Stretching zero-point energy of dibromostannane

Consider the 4 bonds of dibromostannane (SMILES [Br][SnH2][Br]), leaving out all other motion: 1 and 2 are Sn–Br (2.511 Å, a = 1.33 Å⁻¹); 3 and 4 are Sn–H (1.712 Å, a = 1.34 Å⁻¹). With Δrᵢ a bond's extension and aᵢ its Morse parameter, let xᵢ = aᵢΔrᵢ ∈ ℝ, pᵢ = −i∂/∂xᵢ and yᵢ = 1 − exp(−xᵢ). Wilson's kinetic matrix and B3LYP/def2-SVP force constants, rounded and without couplings under 0.4%, give symmetric matrices g and f. In cm⁻¹, H = p·gp + y·fy, with

p·gp = 0.627(p₁² + p₂²) + 30.3(p₃² + p₄²) − 0.16p₁p₂ − 0.15(p₁p₃ + p₁p₄ + p₂p₃ + p₂p₄),
y·fy = 26400(y₁² + y₂²) + 30700(y₃² + y₄²) + 2100y₁y₂ + 310(y₁y₃ + y₁y₄ + y₂y₃ + y₂y₄) − 490y₃y₄.

Bound its lowest eigenvalue E. All claims are about this model, not about experiment.

Bounds, including any figure marked "at least", are rounded outwards (lower ones down, upper ones up); within lower bounds, ε and d·η/2 are rounded up, and the bonds' energies down, while the full N is shrunk slightly. The percentages below come from the printed numbers.

Uncoupled, each bond would be a Morse oscillator with energy √(gᵢᵢfᵢᵢ) − gᵢᵢ/4, in all 2·128.501 + 2·956.899 = 2170.800. Since |2gᵢⱼpᵢpⱼ| ≤ ε(gᵢᵢpᵢ² + gⱼⱼpⱼ²) for ε = |gᵢⱼ|/√(gᵢᵢgⱼⱼ), and likewise for f, paying for the cross terms leaves the shares (0.836, 0.836, 0.964, 0.964) of the gᵢᵢ and (0.948, 0.948, 0.98, 0.98) of the fᵢᵢ. So E ≥ 2·114.4 + 2·930.13 = 2089.06, and with one quantum in bond 1 the next level is at least 2317.08.

Completing a square with any vector field F(x) gives p·gp ≥ div F − F·g⁻¹F. Take F = N(y − η) for a matrix N with diagonal d, so that div F = Σdᵢ(1 − yᵢ), and put η = f⁻¹d/2. What remains is a quadratic form, and

E ≥ tr N − d·η/2 whenever f − Nᵀg⁻¹N ⪰ 0.

For N = diag(118, 118, 955.8, 955.8) that matrix has the pivots 3810, 2910, 400, 9.99, and E ≥ 2147.6 − 15.22. The choice N = √(gf) makes the matrix vanish. Its trace is half the sum of the harmonic frequencies 244.9, 267.7, 1921.2, 1936.6, which before their rounding is at least 2185.2206. It has d = (128.15, 128.15, 964.46, 964.46) and η = (0.00216, 0.00216, 0.0158, 0.0158), whose unrounded values give d·η/2 ≤ 15.5266. A rounded version that passes the test exactly is N = [128.14, −5.72, −2.03, −2.03; −5.72, 128.14, −2.03, −2.03; 2.44, 2.44, 964.41, −3.86; 2.44, 2.44, −3.86, 964.41], which gives 2169.57.

From above, take the product of exp(−bᵢ(1 − mᵢ)xᵢ + bᵢyᵢ), with b = (205.2, 205.2, 31.83, 31.83) and means ⟨y⟩ = m = (0.00216, 0.00216, 0.0158, 0.0158). Its energy is 1077.59 (kinetic) + 1077.64 (variances) + 15.50 (m·fm). Ritz's method multiplies it by polynomials in y. Each distance below is to the best opposite bound, 2169.695146 or 2169.695152, relative to the anharmonic correction 15.5266.

method | bound | distance | time
N diagonal | ≥ 2132.38 | 240% | 20 ms
N full (16 entries) | ≥ 2169.6940 | 0.0074% | 9 ms
degree 0 (1 function) | ≤ 2170.8 | 7.1% | 20 ms
degree 2 (15 functions) | ≤ 2169.7022 | 0.045% | 30 ms
degree 4 (70 functions) | ≤ 2169.695200 | 0.00035% | 30 ms
degree 6 (210 functions) | ≤ 2169.695152 | 3.9×10⁻⁵% | 40 ms

Temple's inequality, with the variance 0.0007666 at degree 6 and the next level's bound 2317.08, gives E ≥ 2169.695146. That beats the full N. So 2169.695146 ≤ E ≤ 2169.695152 for dibromostannane, and the uncoupled value is too high by at least 1.1.

Forcing some entries of N to zero, and maximizing its trace again, shows what the 3 kinds of pair with the largest |NᵢⱼNⱼᵢ| are worth; the loss is the fall in the lower bound. Couplings are relative to the geometric mean of the diagonal, and the correlation of the y's is the Ritz state's.

pairs | bonds | in g | in f | correlation | loss
(1,2) | Sn–Br, Sn–Br | −0.128 | 0.040 | −0.084 | 11
(3,4) | Sn–H, Sn–H | 0 | −0.008 | 0.004 | 7.6
(1,3) (1,4) (2,3) (2,4) | Sn–Br, Sn–H | −0.017 | 0.005 | −0.007 | 9.1

For other masses, recalculate the full N, and the Ritz value at degree 6 with b and m adapted to the new g. A deuteron on bond 3 makes g₃₃ = 15.29 and 1894.0940 ≤ E ≤ 1894.0951.

Gaps and ratios use the printed bounds unless stated. Intermediate decimals and uncertified values are each rounded from full precision. The final lower bound is from Temple's inequality. The rounded N that is printed proves less.